Which operators carry a lower bound: the π electrons of carbamic acid

Carbamic acid (CH₃NO₂, SMILES NC(=O)O, with its heavy atoms numbered from the left). Bond lengths in Å: C–O3 1.20. We keep 6 electrons in 4 atom-centred combinations of RHF/6-31G orbitals, and freeze the other 26. They are 1 = p(N), 2 = p(C), 3 = p(O3), 4 = p(O4).

Let a_p and b_p remove an up and a down electron from orbital p, and E_pq = a_p†a_q + b_p†b_q. Then H = Σ h_pq E_pq + ½ Σ (pq|rs) (E_pq E_rs − δ_qr E_ps) is defined by these rounded integrals, with h_pq = h_qp and (pq|rs) = (qp|rs) = (rs|pq). Any others are set to zero. That can drop small repulsion integrals, apart from their mean field, which we add to h. With that and the rounding, this H is only a model of the active space. Energies are in millihartree.
h11 = −2016, h22 = −2150, h33 = −2034, h44 = −2262, h12 = −115, h13 = 3, h14 = 1, h23 = −154, h24 = −110, h34 = 4
(11|11) = 681, (11|22) = 337, (11|33) = 220, (11|44) = 223, (22|22) = 670, (22|33) = 373, (22|44) = 343, (33|33) = 809, (33|44) = 224, (44|44) = 792
(12|12) = 4, (23|23) = 5, (24|24) = 3
(11|12) = −6, (11|13) = 10, (11|14) = 4, (11|23) = −5, (11|24) = −3, (22|12) = −9, (22|23) = −6, (22|24) = −6, (33|12) = −7, (33|13) = 9, (33|23) = −13, (33|24) = −5, (33|34) = 6, (44|12) = −4, (44|14) = 3, (44|23) = −5, (44|24) = −9, (44|34) = 7

E₀ is the lowest energy of this finite-basis H for 6 electrons with total spin 0. ⟨H⟩ is linear in the moments γ_pq = ⟨E_pq⟩ and Γ(pq|rs) = ⟨E_pq E_rs⟩ − δ_qr γ_ps, the spin-free one- and two-electron reduced density matrices (RDMs). As H is real, we can take the state to be real, with γ_pq = γ_qp and Γ(pq|rs) = Γ(rs|pq) = Γ(qp|sr). Minimizing ⟨H⟩ over all values of the moments that meet a chosen set of necessary conditions is a semidefinite program, and gives a lower bound (the variational 2-RDM method, or bootstrap).

Our operators are the excitations E_pq, the triplet excitations M_pq = √6 b_p†a_q, the singlet pairs S_pq = b_q a_p + b_p a_q, the triplet pairs T_pq = √6 a_q a_p, the hole pairs S† and T†, and c_p = √2 a_p and c†. The square roots only clear fractions. Averaging a state over all directions of its spin leaves γ and Γ unchanged, so we always do so, for trial states too. Then γ and Γ determine the averages of our operators' products. Normal ordering gives
⟨E_pq†E_rs⟩ = δ_pr γ_qs + Γ(qp|rs)
⟨S_pq†S_rs⟩ = Γ(pr|qs) + Γ(ps|qr)
⟨T_pq†T_rs⟩ = Γ(pr|qs) − Γ(ps|qr)
For holes, add 2δ_pq w_rs + 2δ_rs w_pq − δ_ps w_rq − δ_rq w_ps to each Γ(pq|rs), where w = δ − γ.

The N-representability conditions that we impose are:
- Sum rules, two for the number of electrons and one for the total spin: R = Σ γ_pp − 6, R_pq = Σ_r Γ(pq|rr) − 5γ_pq and V_pq = Σ_r Γ(pr|rq) + γ_pq are zero.
- Box bounds: 0 ≤ γ_pp ≤ 2, 0 ≤ Γ(pp|qq) ≤ 4, and any other γ is within ±1 and Γ within ±2.
- ⟨A†A⟩ ≥ 0 for each single operator A above.
- The square O†O has ⟨O†O⟩ ≥ 0 for every real combination O of the operators in a chosen basis, so that their moment matrix ⟨A†B⟩ is positive semidefinite. It has a block for each type of operator, and the constant 1 counts as type E. Complete blocks give the P (S, T), Q (S†, T†) and G (E, M) conditions. With only two holes, Q alone would already be exact.

This H is small enough to diagonalize, so we do that first. To make a trial state, we take the main kets of the exact lowest state, and optimize and round their amplitudes. This trial state, which we don't normalize, gives an upper bound. In its kets, pq creates the singlet pair a_p†b_q† + a_q†b_p†, and pp creates a_p†b_p†.
ψ = 200|11 33 44⟩ + 155|11 23 44⟩ + 90|12 33 44⟩ + 64|11 24 33⟩ − 63|13 22 44⟩ + 54|11 22 44⟩ − 45|11 22 34⟩ − 25|14 22 33⟩ + 21|22 33 44⟩ + 11|11 22 33⟩
Its energy is U ≈ −8177.191, and its correlation energy, counted from the determinant of its most occupied natural orbitals, is 21. The orbitals hold 1.80, 0.82, 1.49 and 1.89 electrons. By the gap we mean U minus the lower bound, and by a gain or loss a rise or fall of the lower bound. We also use E₀ to judge our progress and decide when to stop.

We start with all 73 operators in the basis. The bound is then −8177.196, and the gap is 0.005. Adding the T1 and T2 conditions as well, ⟨O†O + OO†⟩ ≥ 0 for every cubic O, would leave 0.005. The question is which of our operators the bound needs, if we let the gap grow to a limit of about 2.1. Choices are made before rounding, and ties or very near ties are broken arbitrarily. Gains, losses and computed bounds follow from the rounded gaps, so a very small gain or loss shows as zero. Moments, matrix entries, weights and other diagnostics are each rounded from unrounded values, so they can disagree in the last digits, or show as zero when small. Numbers are computed in floating point unless they are called proved. Proved bounds are rounded outwards, and the windows between them come from the printed numbers, as do percentages. By the minimizer we mean the optimal moments, taken near their analytic centre if they aren't unique.

Leaving aside the smallest blocks:
block | operators | gap without it | gap with no other block
E | 17 | 0.005 | 25.52
M | 16 | 0.005 | 6.26
S | 10 | 0.005 | 420
S† | 10 | 3.22 | 12.83
T | 6 | 0.005 | 466
T† | 6 | 0.005 | 737

The dual solution is a certificate: it writes ⟨H⟩ as the bound plus nonnegative terms, such as weighted squares. A term's slack is its value in ψ, so the slacks add up to the gap and show where the bound, or ψ, falls short. In a tight certificate, an operator's square can therefore have a large weight only if the operator nearly annihilates ψ. A certificate's split into squares isn't unique, so squares that we quote in different places can come from different splits.

These are some of the certificate's main squares:
weight | operator | slack
189 | S33† + 0.35 S23† + 0.04 S12† + 0.03 S22† + … | <0.0001
35 | E13 + 0.4 E23 − 0.25 E31 − 0.15 E21 + … | 0.0004
33 | M11 + 0.53 M22 + 0.52 M33 + 0.15 M21 + … | 0.0002
28 | M12 − 0.27 M13 + 0.24 M22 − 0.19 M14 + … | 0.0002
25 | M32 + 0.37 M22 − 0.34 M31 − 0.26 M34 + … | 0.0001
The operator S12† + 0.4 S22† puts an electron into the bonding combination of p(N) and p(C), φ1 + 0.4φ2 (where φ_p is orbital p), which already holds 2.00 electrons. So its square averages to only 0.0031 in ψ, against 0.25 for S12† alone.
The operator E13 + 0.4 E23 puts an electron into the bonding combination of p(N) and p(C), φ1 + 0.4φ2, which already holds 2.00 electrons. So its square averages to only 0.0051 in ψ, against 0.26 for E13 alone.
The operator M22 + 2.4 M12 puts an electron into the bonding combination of p(C) and p(N), φ2 + 2.4φ1, which already holds 2.00 electrons. So its square averages to only 0.074 in ψ, against 1.7 for M22 alone.

Losses from leaving out sum rules instead: the R_pp → 0.000; the other R_pq → 0.000; the spin rules → 0.000; all but R → 0.022.

We first remove the whole of blocks M, S, T, T†, c and c†, which leaves a gap of 0.005. We then try removing each operator in turn, and drop E11, E14, E24, E34, E41 and E44, which add little. That leaves a gap of 0.007. From here we remove one operator at a time. Removing an operator is like adding an infinite ε to its diagonal entry in the moment matrix. As ε grows, the bound falls at the rate Z, the operator's diagonal entry in the certificate's Gram matrix. But Z shrinks as other operators take over, at first over the range r = −Z/(dZ/dε). So Zr is a rough guide to the loss. It is usually too low, and far too low if the others can't take over fully. One extra solve gives Z and r for every operator, from the interior-point solver's Hessian on the central path at a barrier weight of gap/200. The first time, we try every removal by solving again. After that we try the four with the least Zr, five at random, and those that lost least when last tried. We take the one that loses least, and the tables show it with a random sample of the others that we tried.

Next we remove the constant, which leaves a gap of 0.010.

With 20 operators left, the gap is 0.010. We try 11 removals, and show 8.
operator | Z | r | Zr | loss
E12 | 1.1 | 0.0034 | 0.004 | 0.008
E13 | 8.2 | 0.0035 | 0.029 | 0.064
E21 | 0.38 | 0.010 | 0.004 | 0.014
E22 | 0.55 | 0.0055 | 0.003 | 0.032
E32 | 2.1 | 0.0020 | 0.004 | 0.018
E33 | 0.59 | 0.0051 | 0.003 | 0.012
E42 | 2.0 | 0.0022 | 0.004 | 0.010
S34† | 375 | 0.067 | 25 | 104.7
We remove E12, which moves an electron from p(C) to p(N). That makes S23† matter more: its loss rises from 59.8 to 88.8.
The new minimizer has Γ(23|34) = −0.4633 (−0.4600 in ψ; coefficient 0 in ⟨H⟩). For A = E43, B = E42, C = E12 and D = E23,
⟨A†A⟩ = γ33 + Γ(34|43) = 0.13815
⟨A†B⟩ = γ23 + Γ(24|43) = −0.04330, ⟨B†B⟩ = γ22 + Γ(24|42) = 0.1703
⟨A†C⟩ = Γ(12|34) = −0.06215, ⟨B†C⟩ = Γ(12|24) = 0.2337, ⟨C†C⟩ = γ22 + Γ(12|21) = 0.3258
⟨A†D⟩ = Γ(23|34) = −0.46332, ⟨B†D⟩ = Γ(23|24) = 0.1396, ⟨C†D⟩ = Γ(12|32) = 0.1938, ⟨D†D⟩ = γ33 + Γ(23|32) = 1.5542
So O = A − 0.4B + 0.3C + 0.3D has ⟨O†O⟩ = −0.00075, against 0.0017 in ψ.

With 19 operators left, the gap is 0.018. We try 10 removals, and show 9.
operator | Z | r | Zr | loss
E13 | 5.9 | 0.039 | 0.23 | 0.233
E21 | 0.19 | 0.090 | 0.017 | 0.030
E22 | 0.071 | 0.036 | 0.003 | 0.030
E31 | 0.27 | 0.034 | 0.009 | 0.018
E32 | 0.22 | 0.0073 | 0.002 | 0.010
E33 | 0.11 | 0.033 | 0.004 | 0.012
E42 | 0.070 | 0.0018 | <0.001 | 0.018
S24† | 339 | 4.5 | 1526 | 127.7
S34† | 380 | 3.6 | 1368 | 113.0
We remove E32, which moves an electron from p(C) to p(O3). That makes E23 matter more: its loss rises from 0.260 to 2.759.
The new minimizer has Γ(23|42) = 0.383 (0.377 in ψ; coefficient 0 in ⟨H⟩) and Γ(13|24) = −0.0642 (−0.0627 in ψ; coefficient 0 in ⟨H⟩). For A = E42, B = E13, C = E32 and D = E23,
⟨A†A⟩ = γ22 + Γ(24|42) = 0.1703
⟨A†B⟩ = Γ(13|24) = −0.0642, ⟨B†B⟩ = γ33 + Γ(13|31) = 0.2622
⟨A†C⟩ = Γ(23|42) = 0.3832, ⟨B†C⟩ = Γ(13|23) = −0.0752, ⟨C†C⟩ = γ22 + Γ(23|32) = 0.885
⟨A†D⟩ = Γ(23|24) = 0.1396, ⟨B†D⟩ = Γ(13|32) = −0.6345, ⟨C†D⟩ = Γ(23|23) = 0.168, ⟨D†D⟩ = γ33 + Γ(23|32) = 1.554
So O = A + 0.8B − 0.4C + 0.29D has ⟨O†O⟩ = −0.0032, against 0.0045 in ψ.

Next we remove E33, which leaves a gap of 0.031.

With 17 operators left, the gap is 0.031. We try 9 removals, and show 6.
operator | Z | r | Zr | loss
E22 | 0.021 | 0.34 | 0.007 | 0.018
E31 | 0.17 | 0.045 | 0.008 | 0.012
E42 | 0.0029 | 0.29 | 0.001 | 0.012
E43 | 6.7 | 0.28 | 1.9 | 5.64
S24† | 339 | 53 | 17967 | 199.1
S34† | 380 | 14 | 5320 | 132.2
We remove E31, which moves an electron from p(N) to p(O3).
The new minimizer has this moment matrix. For A = E13, B = E23, C = E31 and D = E21,
⟨A†A⟩ = γ33 + Γ(13|31) = 0.2624
⟨A†B⟩ = Γ(13|32) = −0.6372, ⟨B†B⟩ = γ33 + Γ(23|32) = 1.554
⟨A†C⟩ = Γ(13|13) = 0.0174, ⟨B†C⟩ = Γ(13|23) = −0.075, ⟨C†C⟩ = γ11 + Γ(13|31) = 0.572
⟨A†D⟩ = Γ(12|13) = −0.0498, ⟨B†D⟩ = γ13 + Γ(12|23) = 0.213, ⟨C†D⟩ = Γ(12|31) = −0.833, ⟨D†D⟩ = γ11 + Γ(12|21) = 1.305
So O = A + 0.42B − 0.26C − 0.2D has ⟨O†O⟩ = −0.0030, against 0.00085 in ψ.

Next we remove E42, which leaves a gap of 0.043.

With 15 operators left, the gap is 0.043. We try 8 removals, and show 7.
operator | Z | r | Zr | loss
E13 | 7.1 | 0.48 | 3.4 | 7.16
E21 | 0.0049 | 0.89 | 0.004 | 0.009
E43 | 6.7 | 0.28 | 1.9 | 5.63
S11† | 321 | 69 | 22149 | 90.1
S13† | 321 | 22 | 7062 | 162.0
S23† | 209 | 304 | 63536 | 332
S34† | 380 | 15 | 5700 | 187.5
We remove E21, which moves an electron from p(N) to p(C).
The new minimizer has Γ(13|22) = −0.413 (−0.397 in ψ; coefficient 0 in ⟨H⟩) and Γ(13|32) = −0.6387 (−0.6352 in ψ; coefficient 0 in ⟨H⟩). For A = E13, B = E23, C = E21 and D = E22,
⟨A†A⟩ = γ33 + Γ(13|31) = 0.2625
⟨A†B⟩ = Γ(13|32) = −0.6387, ⟨B†B⟩ = γ33 + Γ(23|32) = 1.554
⟨A†C⟩ = Γ(12|13) = −0.050, ⟨B†C⟩ = γ13 + Γ(12|23) = 0.233, ⟨C†C⟩ = γ11 + Γ(12|21) = 1.31
⟨A†D⟩ = Γ(13|22) = −0.413, ⟨B†D⟩ = γ23 + Γ(22|23) = 1.005, ⟨C†D⟩ = γ12 + Γ(12|22) = 0.69, ⟨D†D⟩ = γ22 + Γ(22|22) = 1.08
So O = A + 0.36B − 0.1C + 0.1D has ⟨O†O⟩ = −0.0029, against 0.0061 in ψ.

Next we remove E22, which leaves a gap of 0.052.

Every removal that we try now would take the gap past our limit, so we stop. A check of all the removals shows that the cheapest, of E43, would raise it to 5.68. We end with these 13 operators, for which the bound is −8177.243 and the gap is 0.052:
Complete blocks: S†
Block E: E13, E23, E43

Losses don't add. Two operators that can stand in for each other lose more together than the sum, and two that need each other lose less. We try a random 40 of the 69 pairs that share an orbital or a block. These are the three that lose most relative to the sum, the two that lose least, and three more at random:
A | B | without A | without B | without both
E13 | S11† | 7.15 | 173.1 | 244.2
E23 | S23† | 12.78 | 364 | 607
E23 | S34† | 12.78 | 302 | 414
S11† | S12† | 173.1 | 478 | 503
S12† | S14† | 478 | 372 | 546
S12† | S22† | 478 | 445 | 555
S12† | S24† | 478 | 474 | 601
S14† | S23† | 372 | 364 | 507

For comparison, a greedy search upwards from an empty basis picks these, with the gap after each: c2† and c4† → 553; c1† → 418; c3† → 298.8; M41, M43 and M44 → 252.7; M42 → 231.0; M11, M12 and M32 → 148.8; M22 → 112.2; M23 → 69.4.

For a proof in whole numbers, we take the conditions that we chose, and leave out operators or split blocks wherever that loses little. We then search for whole numbers near their sum-of-squares certificate for 40⟨H⟩, by lattice reduction and simulated annealing, having found nothing good enough for 20⟨H⟩. Each Gram matrix Z below is given by its lower triangle. It is positive semidefinite, since in Gaussian elimination every pivot is positive, and so Σ Z_AB ⟨A†B⟩ ≥ 0.

E13: 298
E43: 0 278
E23: 120 80 72
Pivots: 298, 278, 0.66

S14†: 18838
S44†: −100 16254
S34†: −440 −200 15208
S24†: 2900 2600 3760 13551
S11†: −80 0 0 0 12854
S13†: −340 0 −160 0 −240 12828
S12†: 2720 0 0 −160 2860 3760 11161
S33†: 0 0 −220 0 0 −260 0 10623
S23†: 0 0 2640 −340 0 2780 −440 3600 8354
S22†: 0 30 0 2660 40 0 2800 50 3740 4997
Pivots: 18838, 16253, 15195, 11703, 12854, 12815, 8928, 10613, 5684, 1.0

Single squares, with |O|² = O†O: 577|T23†|² + 70|T13†|²
Sum rules: 2597 R − 3884 R11 − 6120 R12 + 880 R13 + 320 R14 + 6203 R22 − 7920 R23 − 5680 R24 − 214 R33 + 680 R34 − 6034 R44 − 8204 V11 − 5800 V12 + 880 V13 + 320 V14 − 2797 V22 − 7520 V23 − 5440 V24 − 4852 V33 + 680 V34 − 10634 V44
Subtract the averages of all these from 40⟨H⟩. For example, these coefficients of 40⟨H⟩ split as follows:
γ12: −9200 = −34000 (S†) + 24800 (sum rules)
γ23: −12320 = −44400 (S†) + 32080 (sum rules)
γ24: −8800 = −31760 (S†) + 22960 (sum rules)
Γ(23|33): −1040 = 14400 (S†) − 15440 (sum rules)
Γ(23|44): −400 = 7520 (S†) − 7920 (sum rules)
Every moment cancels, and the remainder is −327092.
So E₀ ≥ −327092/40. The computed bound was −8177.243, so this shorter proof gives up 0.057.

With the trial state, we have proved −8177.300 ≤ E₀ ≤ −8177.191, a window of 0.109, or 0.52% of ψ's correlation energy. Our earlier diagonalization gave E₀ ≈ −8177.197, so the lower bound is off by 0.103 and the upper by 0.006.